How small can Np⁶⁺ be?

The neptunium ion Np⁶⁺ has 87 electrons and a fixed nucleus, with H = Σᵢ(−½∇ᵢ² − 93/rᵢ) + W (continuum, nonrelativistic, atomic units), where W sums 1/rᵢⱼ over 3741 pairs. What do bounds on energies prove about ⟨Σrᵢ⟩, ⟨Σrᵢ²⟩ and ⟨Σ1/rᵢ²⟩ in an exact ground state, of energy E?

Bounds are rounded outwards (lower ones down, upper ones up), as are the two percentages that pin ⟨Σ1/rᵢ²⟩. The gap and percentages come from the printed numbers.

The Hartree–Fock determinant [Rn] 5f ²F° gives E ≤ −26324. So for an observable A and any number t, a lower bound L on H + tA gives, in the ground state, t⟨A⟩ ≥ L − E ≥ L + 26324. Smearing the 87 electrons to Gaussians of width s lowers their repulsion, and their difference from a screening charge (charges q shaped like exp(−r²/a²)) has a positive Coulomb energy. Dropping that square gives Onsager's inequality W ≥ Σᵢu(rᵢ) − D, with u(r) = maxₛ[Σq erf(r/√(a² + s²))/r − 1/(√(2π)s)] and D = ΣΣqq′/√(π(a² + a′²)). That leaves independent electrons, whose lowest levels we add up. At t = 0, (q, a) = (3.8, 0.023), (15.1, 0.083), (37.5, 0.26), (29.5, 0.79) gives D ≤ 9946.19 (the unrounded sum of self-energies near 250, 1096, 2158, 439 and cross terms near 752, 616, 160, 2341, 633, 1501). At a few radii, with one term for each Gaussian and the smeared electron's self-energy last, adding the terms as rounded:

r | best s | u(r) | screened charge 93 − ru
0.01 | 0.012 | 157 + 202 + 162 + 42 − 33 = 530 | 87.7
0.03 | 0.017 | 109 + 193 + 162 + 42 − 23 = 483 | 78.5
0.1 | 0.035 | 38.0 + 133.4 + 153.8 + 41.9 − 11.4 = 355.7 | 57.4
0.3 | 0.083 | 12.7 + 50.3 + 110.0 + 40.0 − 4.8 = 208.2 | 30.5
1 | 0.30 | 3.80 + 15.10 + 37.49 + 26.72 − 1.33 = 81.78 | 11.2
3 | 1.2 | 1.27 + 5.03 + 12.49 + 9.80 − 0.33 = 28.26 | 8.2

Lower bounds on the filled levels of −½∇² − 93/r + u are 1s² −3808.49, 2s² −669.24, 2p⁶ −649.49, 3s² −173.52, 3p⁶ −163.47, 3d¹⁰ −144.23, 4s² −47.06, 4p⁶ −42.32, 4d¹⁰ −33.36, 4f¹⁴ −20.94, 5s² −13.01, 5p⁶ −11.11, 5d¹⁰ −7.72, 6s² −4.40, 6p⁶ −3.79, 5f −3.75, so E ≥ −16802.53 − 9946.19 ≥ −26749. That gap, 425 or 1.6% of the upper bound's size, gets divided by t, so t can't be small, while a large t distorts the atom.

The virial theorem puts the kinetic energy at T ≤ 26749. Hardy's inequality gives ⟨Σ1/rᵢ²⟩ ≤ 8T ≤ 213992. Filling oscillator shells, 2 × 1.5 + 6 × 2.5 + 12 × 3.5 + 20 × 4.5 + 30 × 5.5 + 17 × 6.5 = 425.5, gives ⟨Σrᵢ²⟩ ≥ 425.5²/2T ≥ 3.3. Filling hydrogenic ones gives ⟨Σ1/rᵢ⟩ ≤ 2√((2/2 + 8/8 + 18/18 + 32/32 + 27/50)T) ≤ 697, so ⟨Σrᵢ⟩ ≥ 87²/697 ≥ 10.8. Adding tA to the one-electron potential, and refitting the screening, gives, around the best t:

A | t | L | ⟨A⟩
Σ1/rᵢ² | −0.02 | −27760 | ≤ 71800
Σ1/rᵢ² | −0.05 | −29732 | ≤ 68160
Σ1/rᵢ² | −0.1 | −36186 | ≤ 98620
Σ1/rᵢ² | 0.03 | −25514 | ≥ 27000
Σ1/rᵢ² | 0.07 | −24212 | ≥ 30171
Σ1/rᵢ² | 0.15 | −22289 | ≥ 26900
Σrᵢ | 70 | −24531 | ≥ 25.6
Σrᵢ | 150 | −22374 | ≥ 26.3
Σrᵢ | 300 | −18787 | ≥ 25.1
Σrᵢ² | 70 | −25569 | ≥ 10.7
Σrᵢ² | 150 | −24615 | ≥ 11.3
Σrᵢ² | 300 | −23211 | ≥ 10.3

With the term 150r², (q, a) = (2.4, 0.018), (8.5, 0.057), (24.1, 0.15), (52.2, 0.38) gives D ≤ 12445.56 and, per electron, the lower bounds 1s² −3758.51, 2s² −621.79, 2p⁶ −601.81, 3s² −129.09, 3p⁶ −118.85, 3d¹⁰ −99.06, 4s² −0.42, 4p⁶ 4.28, 4d¹⁰ 13.03, 4f¹⁴ 24.54, 5s² 55.35, 5p⁶ 57.69, 5d¹⁰ 61.69, 5f⁹ 65.72, so H + tA ≥ −12169.42 − 12445.56 ≥ −24615. Hence ⟨Σrᵢ²⟩ ≥ (−24615 + 26324)/150 ≥ 11.3. Compared with t = 0, this filling has 8 more in 5f, with 2 fewer in 6s and 6 fewer in 6p.

With the term 150r, (q, a) = (2.4, 0.018), (9.5, 0.058), (26.2, 0.16), (48.7, 0.38) gives D ≤ 12661.12 and, per electron, the lower bounds 1s² −3746.91, 2s² −605.70, 2p⁶ −586.55, 3s² −105.03, 3p⁶ −95.49, 3d¹⁰ −77.40, 4s² 32.06, 4p⁶ 36.54, 4d¹⁰ 44.78, 4f¹⁴ 55.43, 5s² 88.75, 5p⁶ 90.97, 5d¹⁰ 94.82, 5f⁹ 98.93, so H + tA ≥ −9712.45 − 12661.12 ≥ −22374. Hence ⟨Σrᵢ⟩ ≥ (−22374 + 26324)/150 ≥ 26.3.

The term −0.05/r² lowers the effective l of s states to √(¼ − 0.1) − ½ = −0.11. Then (q, a) = (3.4, 0.019), (14.8, 0.078), (37.5, 0.25), (30.2, 0.79) gives D ≤ 10064.20 and, per electron, the lower bounds 1s² −4953.64, 2s² −785.47, 2p⁶ −678.30, 3s² −199.57, 3p⁶ −169.58, 3d¹⁰ −146.83, 4s² −54.37, 4p⁶ −44.19, 4d¹⁰ −34.26, 4f¹⁴ −21.39, 5s² −15.17, 5p⁶ −11.74, 5d¹⁰ −8.06, 6s² −4.89, 6p⁶ −3.93, 5f −3.92, so H + tA ≥ −19667.54 − 10064.20 ≥ −29732. Hence ⟨Σ1/rᵢ²⟩ ≤ (−29732 + 26324)/(−0.05) ≤ 68160.

For comparison, per electron in the determinant's (not canonical) orbitals:

subshell | ⟨1/r²⟩ | ⟨r⟩ | ⟨r²⟩
1s | 17126 | 0.0163 | 0.000353
2s | 1944 | 0.0680 | 0.00541
2p | 650 | 0.0573 | 0.00397
3s | 457 | 0.169 | 0.0325
3p | 153 | 0.160 | 0.0296
3d | 89.8 | 0.139 | 0.0224
4s | 125 | 0.360 | 0.145
4p | 41.7 | 0.359 | 0.146
4d | 23.5 | 0.355 | 0.144
4f | 14.4 | 0.341 | 0.135
5s | 32.7 | 0.737 | 0.605
5p | 10.7 | 0.766 | 0.656
5d | 5.36 | 0.845 | 0.807
5f | 2.32 | 1.09 | 1.37
6s | 7.30 | 1.55 | 2.64
6p | 2.33 | 1.67 | 3.08
sum over all 87 | 45921 | 43.1 | 43.3

So ⟨Σ1/rᵢ²⟩, of which 1s supplies 75%, is pinned between 65% and 149% of the determinant's value. The bound on ⟨Σrᵢ⟩ reaches 61% (from T alone, 25%), and that on ⟨Σrᵢ²⟩, of which 6p supplies 43%, reaches 26% (from T alone, 7.6%). Neither gets an upper bound, since for t < 0 the energy is unbounded below.